Free energy of the spin-½ transverse-field Ising antiferromagnet on the checkerboard lattice at T = 3

The infinite checkerboard lattice has sites A and B in each cell (x,y). The bonds are A–A(1,0), A–B, A–B(1,0), A–B(0,−1), A–B(1,−1), B–B(0,1) and their translates, where a bare letter means cell 0. Each site has Pauli matrices X, Y, Z, and H is the sum of XᵢXⱼ over bonds and −4 Zᵢ over sites. Bound f = −T ln tr e^(−H/T) per site.

Bounds are rounded outwards (lower ones down, upper ones up). Gaps and their scale Δ come from the printed numbers, and Δ is rounded up.

Cover the lattice with copies of a tile of N sites. The product of their Gibbs states gives Nf ≤ −T ln tr e^(−H_tile/T) + ⟨cut bonds⟩ (Gibbs–Bogoliubov). For a lower bound, put bonds related by H's symmetries in one class, and divide each coupling in the tile by the share of its class that the tiles keep. H is then the mean of that tiling's symmetric images, and as f is concave in H, Nf is at least the scaled tile's free energy.

The tile 1 = A, 2 = B has these levels.
even number of ↓: on ↑↑, ↓↓, [−8, 1; 1, 8] gives −√65, √65
odd number of ↓: on ↑↓, ↓↑, [0, 1; 1, 0] gives −1, 1
The trace is e^(2.68742) + e^(1/3) + e^(−1/3) + e^(−2.687) ≈ 16.874, and the cut bonds average zero, so f ≤ −4.2386. It lacks a class of bond, and so gives no lower bound.

The tile 1 = B(0,−1), 2 = A(−1,0), 3 = A, 4 = B, repeated by (2,0) and (1,1), has these levels.
even number of ↓: the characteristic polynomial has the factor E³ − 4E² − 268E + 1024, and the levels are −16.298, −2 (×2), 0 (×3), 3.811, 16.488
odd number of ↓: −1 − √65 (×3), 3 − √73, −1 + √65 (×3), 3 + √73
With them unrounded, the trace is e^(5.433) + 3e^(3.02) + e^(1.85) + 2e^(2/3) + 3 + … ≈ 304.14, so f ≤ −4.2881. Scaling 1–2, 1–3, 2–3, 1–4, 2–4, 3–4 by 2 makes the trace e^(5.6631) + 3e^(3.415) + 3e^(4/3) + 3 + 3e^(−2.08) + … ≈ 394.2, so f ≥ −4.4827.

These are the bounds from the most compact tiles found, with times that leave out that search.
N | bonds kept | f ≥ | f ≤ | time
2 | 1 of 6 | – | −4.2386 | <0.01 s
4 | 6 of 12 | −4.4827 | −4.2881 | 0.01 s
8 | 14 of 24 | −4.4812 | −4.3075 | 0.03 s
10 | 18 of 30 | −4.4696 | −4.3103 | 0.5 s

Now order the sites by y, then x, then letter. Give each a shield, a few earlier sites, and let h be its bonds to earlier sites plus its field. By strong subadditivity, f is at least the mean over sites of ⟨h⟩ − T[S(site and shield) − S(shield)]. Each term alone is at least −T ln λmax(R), where R is e^(−h/T) traced over the site.
A has the earlier neighbours A(−1,0), B(1,−1), B(0,−1), and R has eigenvalues 4.206 (×6), 5.483 (×2). Its shield then grows by B(2,−1), B(−1,0).
B has the earlier neighbours A, A(−1,0), B(0,−1), and R has eigenvalues 4.206 (×6), 5.483 (×2). Its shield then grows by B(−1,0), B(−2,0).
So −(3/2) ln(5.483 × 5.483) gives f ≥ −5.11. The Markov entropy decomposition instead minimizes that mean over density matrices that agree wherever their images under H's symmetries overlap, with shields grown to k sites. Its gap to the best tiling's f ≤ −4.3103 is given relative to Δ = 2.31, the most that the best lower bound lets f lie below −T ln 2.
k | unknown averages | f ≥ | gap/Δ | time
3 | 67 | −4.3902 | 3.5% | 0.2 s
4 | 397 | −4.3814 | 3.1% | 1 s
5 | 1660 | −4.3806 | 3.0% | 23 s

These are some uncertified averages in the density matrices that attain those bounds, with a dash where none of them holds the sites.
average | k = 3 | k = 4 | k = 5
⟨XX⟩ on A, A(1,0) | −0.097 | −0.107 | −0.107
⟨XX⟩ on A, B | −0.118 | −0.109 | −0.108
⟨Z⟩ on A | 0.826 | 0.830 | 0.830
⟨XX⟩ on A, B(2,−1) | 0.132 | 0.051 | 0.028
⟨XX⟩ on A(−1,0), B(2,−1) | – | −0.149 | −0.172
⟨XX⟩ on B(1,−1), B(0,−1) | 0.240 | 0.048 | 0.049
⟨XX⟩ on B(0,−1), B(2,−1) | – | −0.148 | 0.011
⟨XX⟩ on B(0,−1), B(−1,0) | – | −0.118 | −0.103

For comparison, the high-temperature series −T ln 2 − (19/2)T⁻¹ + 2T⁻² + (427/12)T⁻³ is no bound. It is set beside the bounds on f here.
T | k = 3 ≥ | tiles ≤ | series
12 | −9.095 | −9.036 | −9.075
6 | −5.583 | −5.502 | −5.522
3 | −4.391 | −4.310 | −3.706
3/2 | −4.178 | −4.103 | 4.059
3/4 | −4.190 | −4.093 | 74.715